Four bosons on a ring with a lattice of four wells

Four bosons (ħ = m = 1) move in the continuum on a ring of circumference 8, with −4 ≤ x ≤ 4, in the potential v(x) = −0.5 cos(πx). They have the Gaussian repulsion w(r) = 0.5 exp(−r²) along the chord r = (8/π)|sin(πΔx/8)|. E is the lowest level without flux. What does a flux Φ of half a quantum do?

Bounds, including those on one-particle levels, are rounded outwards (lower ones down, upper ones up). Tabulated gaps come from the printed numbers.

The lowest one-particle levels are:
Φ | orbital | free wavenumber | energy to first order in v | certified at least
0 | 1 | 0 | 0 + 0 | −0.026
0 | 2, 3 | ±(1/4)π | 0.308 + 0 ± 0 | 0.274, 0.274
0 | 4, 5 | ±(1/2)π | 1.234 + 0 ± 0.250 | 0.977, 1.477
½ | 1, 2 | ±(1/8)π | 0.077 + 0 ± 0 | 0.050, 0.050
Dropping w gives E ≥ −4 × 0.026 = −0.104.

A preliminary trial state gives E ≤ 0.48. Bazley's inequality w ≥ P[P(w + c)⁻¹P]⁻¹P − c holds for any projection P and shift c > 0. If P keeps the orbital products with energy under the cutoff 0.48 + 6c, all others stay at or above 0.48, and a finite matrix gives the bound. Projected singly, the pairs in the orbitals (1,1,1,1), even or odd under exchange, would trade means for harmonic means:
pair | number | ⟨w⟩ | 1/⟨1/(w + 0.1)⟩ − 0.1
(1,1) even | 6 | 0.116 | 0.046
First order is about −0.104 + 6 × 0.116 ≈ 0.592. The cutoff 1.08 keeps eleven states and gives 0.352.

Rayleigh–Ritz gives upper bounds, and gaps are relative to w's effect, 0.581.
c | cutoff | states | lower | upper | gap | time
0.1 | 1.08 | 11 | 0.35 | 0.51 | 28% | 30 ms
0.3 | 2.28 | 34 | 0.448 | 0.483 | 6.0% | 30 ms
0.7 | 4.68 | 103 | 0.4732 | 0.4782 | 0.86% | 40 ms
1.5 | 9.48 | 353 | 0.47721 | 0.47746 | 0.043% | 90 ms
3 | 18.48 | 1139 | 0.4774129 | 0.4774147 | 0.00031% | 0.60 s
At the fixed cutoff 9.48, c = 0.075 gives 0.47531, c = 0.75 gives 0.47702, c = 1.5 gives 0.47721 and c = 1.65 gives only the omitted states' 9.48 − 6 × 1.65 = −0.42. Altogether 0.4774129 ≤ E ≤ 0.4774147. Even without w, the enclosures of the orbital energies would leave a gap of 6.5×10⁻⁷.

The same method encloses the other state.
state | bound without w | main orbitals and weight | lower | upper | minus E
lowest level at Φ = ½ | 0.200 | degenerate | 0.7638884 | 0.7638907 | [0.2864737, 0.2864778]
The flux raises the ground state by between 0.2864737 and 0.2864778.

Other repulsions give:
w | ground state at Φ = 0 | at Φ = ½ | shift
0.05 exp(−r²) | [−0.03290, −0.03289] | [0.26883, 0.26884] | [0.30172, 0.30174]
0.125 exp(−r²) | [0.06303, 0.06305] | [0.36413, 0.36414] | [0.30108, 0.30111]
0.25 exp(−r²) | [0.21102, 0.21104] | [0.50916, 0.50918] | [0.29812, 0.29816]
0.75 exp(−r²) | [0.71761, 0.71766] | [0.98831, 0.98835] | [0.27065, 0.27074]